Counting the levels of CH⁶⁺ under −2 at R = 1.5

An electron in ℝ³ has H = −½Δ − 6/r_A − 1/r_B in atomic units, with A and B fixed 1.5 apart. How many states, not counting spin, lie below E = −2?

Intervals for energies are rounded outwards (lower ends down, upper ends up). The percentage comes from the printed numbers.

The united atom, of charge 7, has n < 7/2 there, or 1 + 4 + 9 = 14 states. The classical phase space holds 13.4. None of this is a proof.

With ξ = (r_A+r_B)/1.5, η = (r_B−r_A)/1.5 and axial angular momentum ±m, 2r_Ar_B(H + 2) splits into
X = −∂(ξ²−1)∂ + m²/(ξ²−1) + 2.25(ξ²−1) − 10.5ξ and Y = −∂(1−η²)∂ + m²/(1−η²) + 2.25(1−η²) − 7.5η.
Its positive prefactor keeps the number of negative directions, so each pair of eigenvalues with αᵢ + βⱼ < 0 is one level under −2, whose united-atom name has l = j+m and n = i+l+1. On Laguerre and Legendre series X and Y are diagonal plus squares. Dropping all squares gives αᵢ ≥ 3(2i+m+1) − m²/4 − 19.25 and βⱼ ≥ l(l+1) − 7.5. Keeping the squares among the first N and L coefficients raises these floors, and setting the other coefficients to zero gives ceilings. That brackets the number of levels at each m:
N | L | m=0 | m=1 | m=2 | m≥3 | states | time
0 | 0 | 0–14 | 0–10 | 0–5 | 0–1 | 0–46 | 1 ms
2 | 3 | 5–10 | 3–5 | 1 | 0 | 13–22 | 10 ms
3 | 5 | 6–7 | 3 | 1 | 0 | 14–15 | 5 ms
4 | 7 | 6 | 3 | 1 | 0 | 14 | 5 ms

Here are the eigenvalues, each certified to a unit in its last place, and the last β with which each α has a negative sum. All of them grow with m, so the first empty m ends the list.
m = 0: α = −11.6, −6.6, 1.0, 10.9, …; β = −3.3, 4.0, 8.4, 13.7, …. −11.6 pairs up to 8.4 (1sσ to 3dσ); −6.6 pairs up to 4.0 (2sσ, 3pσ); 1.0 pairs up to −3.3 (3sσ).
m = 1: α = −10.8, −3.7, 5.2, …; β = 1.2, 7.7, 13.7, …. −10.8 pairs up to 7.7 (2pπ, 3dπ); −3.7 pairs up to 1.2 (3pπ).
m = 2: α = −9.5, −1.0, …; β = 6.5, 13.5, …. −9.5 pairs up to 6.5 (3dδ).
m = 3: α = −8.0, …; β = 13.2, …. No sum is negative.
That makes exactly 6 + 2×(3 + 1) = 14 states.

The last level in is 3sσ, in [−2.34, −2.33], and the first out is 4dσ, in [−1.67, −1.66]. Phase space was 4.3% too low.

At R = 3, X's last terms become 9(ξ²−1) − 21ξ, and Y's 9(1−η²) − 15η.
m = 0: α = −18.2, −8.5, 5.0, 21.4, …; β = −7.7, 5.6, 14.3, 18.7, …. −18.2 pairs up to 14.3 (1sσ to 3dσ); −8.5 pairs up to 5.6 (2sσ, 3pσ); 5.0 pairs up to −7.7 (3sσ).
m = 1: α = −14.7, −2.6, 12.5, …; β = −0.1, 11.4, 18.8, …. −14.7 pairs up to 11.4 (2pπ, 3dπ); −2.6 pairs up to −0.1 (3pπ).
m = 2: α = −10.8, 3.1, …; β = 7.7, 18.0, …. −10.8 pairs up to 7.7 (3dδ).
m = 3: α = −6.7, …; β = 16.2, …. No sum is negative.
That makes exactly 6 + 2×(3 + 1) = 14 states.

At R = 6, X's last terms become 36(ξ²−1) − 42ξ, and Y's 36(1−η²) − 30η.
m = 0: α = −32.8, −11.6, 13.8, 42.5, …; β = −16.6, 8.5, 29.4, 37.5, …. −32.8 pairs up to 29.4 (1sσ to 3dσ); −11.6 pairs up to 8.5 (2sσ, 3pσ); 13.8 pairs up to −16.6 (3sσ).
m = 1: α = −23.3, 0.2, 27.3, …; β = −3.1, 20.1, 38.2, …. −23.3 pairs up to 20.1 (2pπ, 3dπ); 0.2 pairs up to −3.1 (3pπ).
m = 2: α = −13.6, 11.9, …; β = 10.6, 31.8, …. −13.6 pairs up to 10.6 (3dδ).
m = 3: α = −3.8, …; β = 24.5, …. No sum is negative.
That makes exactly 6 + 2×(3 + 1) = 14 states.